Heat-bath dynamics of an Ising chain with second-neighbour coupling

Each site of an infinite chain has a spin + or −. A configuration's weight has a factor 1/2 for each pair of equal neighbours, 3/2 for each equal pair at distance 2 and 2 for each + spin. At rate 1 each site is redrawn given all the others. Bound the generator's gap Δ in equilibrium.

All bounds are rounded outwards (lower ones down, upper ones up), and net rates are rounded down. The percentage width comes from the printed bounds, as does the percentage after “at least”, which is rounded down.

Minus the generator is H = Σhᵢ, with projectors hᵢ = 1 − (conditional average over site i). In each context, with a dot for that site, the odds of +:− are
9:8 in ++·++
1:2 in ++·+− −+·++
9:2 in ++·−+ +−·++
2:1 in ++·−− +−·+− −+·−+ −−·++
18:1 in +−·−+
8:1 in +−·−− −−·−+
2:9 in −+·+−
8:9 in −+·−− −−·+−
32:9 in −−·−−

Path coupling gives Δ ≥ κ if a one-site difference between two copies always heals faster, by κ, than it spreads. It spreads to a neighbour at the difference of that neighbour's two flip rates. The worst contexts, one for each net rate:
context | healing rate | spreading rates at offsets −2,−1,1,2 | net
++++·++++ | 1 | 10/51, 54/187, 54/187, 10/51 | 1/33
++++·−+−− | 1 | 10/51, 1/3, 1/3, 40/369 | 0.0288
−++−·+−−− | 1 | 10/51, 54/187, 216/697, 10/51 | 0.00917
++++·++−− | 1 | 10/51, 54/187, 1/3, 10/51 | −8/561
−++−·−++− | 1 | 10/51, 1/3, 1/3, 10/51 | −1/17
So it fails.

H² is H plus anticommutators, and only nearby ones can be negative. They obey {hᵢ,hⱼ} ≥ −c(hᵢ + hⱼ), with c the largest canonical correlation below 1 between the two sites, given the rest. The leading cases at each distance, one for each nonzero value:
context | joint weights | c²
++··++ | [[81,72], [72,16]] | 3888²/(153·88·153·88) = 0.0834
++··+− | [[9,18], [8,4]] | 108²/(27·12·17·22) = 18/187
++··−− | [[4,2], [8,1]] | 12²/(6·9·12·3) = 2/27
+−··−− | [[64,72], [32,9]] | 1728²/(136·41·96·81) = 48/697
−+··+− | [[1,2], [2,1]] | 3²/(3·3·3·3) = 1/9
−+··−− | [[16,8], [72,9]] | 432²/(24·81·88·17) = 12/187
−−··−− | [[256,288], [288,81]] | 62208²/(544·369·544·369) = 0.0960
++·+·++ | [[9,8], [8,16]] | 80²/(17·24·17·24) = 100/2601
++·+·+− | [[9,18], [8,36]] | 180²/(27·44·17·54) = 50/1683
++·−·++ | [[9,2], [2,1]] | 5²/(11·3·11·3) = 25/1089
++·−·−− | [[144,18], [32,9]] | 720²/(162·41·176·27) = 200/12177
+−·−·+− | [[144,72], [8,9]] | 720²/(216·17·152·81) = 100/8721
−+·−·−− | [[64,8], [32,9]] | 320²/(72·41·96·17) = 400/18819
−−·−·−− | [[256,32], [32,9]] | 1280²/(288·41·288·41) = 1600/136161
So c ≤ 1/3 and 10/51 at distances 1 and 2: H² ≥ (1 − 2Σc)H has coefficient −1/17 and fails.

The transfer matrix on ++, +−, −+, −− is [[6,4,0,0], [0,0,12,2], [4,6,0,0], [0,0,8,3]]/4. From 16x⁴ − 36x³ − 54x² + 90x − 25 = 0 its top eigenvalue is 2.809, with left vector (1, 1.055, 1.309, 0.2562) and right (1, 1.309, 1.055, 1.025). Unrounded, these give P(+++) = 0.133, P(++−) = 0.116, P(+−+) = 0.295, P(+−−) = 0.0478, P(−++) = 0.116, P(−+−) = 0.227, P(−−+) = 0.0478, P(−−−) = 0.0174.

Upper bounds. A test function Σₓe^(ikx)uₓ gives Δ ≤ f/S, its Dirichlet form over its variance, per site. Below, [w] is 1 where the string w occurs and 0 elsewhere. For u = spin at k = π, f sums probability × rate × |change|² over one direction of each move that contributes: ++(−→+)++ 0.0336 × 9/17 × 4; ++(−→+)+− 0.0660 × 1/3 × 4; ++(−→+)−+ 0.0118 × 9/11 × 4; ++(−→+)−− 0.00431 × 2/3 × 4; −+(−→+)++ 0.0660 × 1/3 × 4; −+(−→+)+− 0.130 × 2/11 × 4; −+(−→+)−+ 0.0232 × 2/3 × 4; −+(−→+)−− 0.00846 × 8/17 × 4; +−(−→+)++ 0.0118 × 9/11 × 4; +−(−→+)+− 0.0232 × 2/3 × 4; +−(−→+)−+ 0.00936 × 18/19 × 4; +−(−→+)−− 0.00341 × 8/9 × 4; −−(−→+)++ 0.00431 × 2/3 × 4; −−(−→+)+− 0.00846 × 8/17 × 4; −−(−→+)−+ 0.00341 × 8/9 × 4; −−(−→+)−− 0.00124 × 32/41 × 4. S is the Fourier sum of the covariances at all distances, and both come from unrounded values. The best few distinct bounds from each length of string, with k the best multiple of π/2 or π/3 for each u:
u | mean | covariance at distance 0, 1, … | k | S | f | Δ ≤
spin | 0.183 | 0.966, −0.406, 0.312 | π | 3.38 | 0.661 | 0.196
[++] | 0.248 | 0.187, 0.0709, 0.00911 | 0 | 0.367 | 0.406 | 1.11
[+−] | 0.343 | 0.225, −0.118, 0.0779 | π | 0.876 | 0.229 | 0.262
[+−+] | 0.295 | 0.208, −0.0872, 0.0812 | π | 0.8010 | 0.1772 | 0.222
[−+−] | 0.227 | 0.176, −0.0517, 0.0780 | π | 0.645 | 0.193 | 0.300
[+−+−] | 0.196 | 0.157, −0.0383, 0.0733, −0.0383 | π | 0.592 | 0.208 | 0.352
Optimizing u on 3, 4, 5, 7, 9 sites (4, 8, 16, 64, 256 parameters, 0.8 s) gives Δ ≤ 0.1947, 0.1945, 0.1944, 0.1944, 0.1943 at k = π.

Lower bounds. Let εₘ be the least nonzero level of m consecutive terms with the worst fixed boundary. Terms more than 2 apart commute, so their products are ≥ 0, and ‖h‖ ≤ 1. Squaring the block and adding its translates, as Knabe did, then gives Δ ≥ (mεₘ − 2²)/(m − 2), which no length below makes positive. A semidefinite program also finds a γ for which H² − γH splits into positive m-term pieces and positive distant products, so Δ ≥ γ.
m | largest matrix | εₘ ≥ | that boundary | unknowns in the program | γ | seconds
3 | 8 | 0.5033 | −+…−− | 96 | 0.170 | 0.1
4 | 16 | 0.4004 | −−…−− | 448 | 0.1882 | 0.2
5 | 32 | 0.3538 | ++…−− | 1920 | 0.1893 | 3
6 | 64 | 0.3122 | −−…−− | – | not run | 0.06
7 | 128 | 0.2916 | ++…−− | – | not run | 0.2
8 | 256 | 0.2712 | −−…−− | – | not run | 0.7

So 0.1893 ≤ Δ ≤ 0.1943, a width of 2.6% of the upper bound. The level ε₈ exceeds Δ by at least 39%.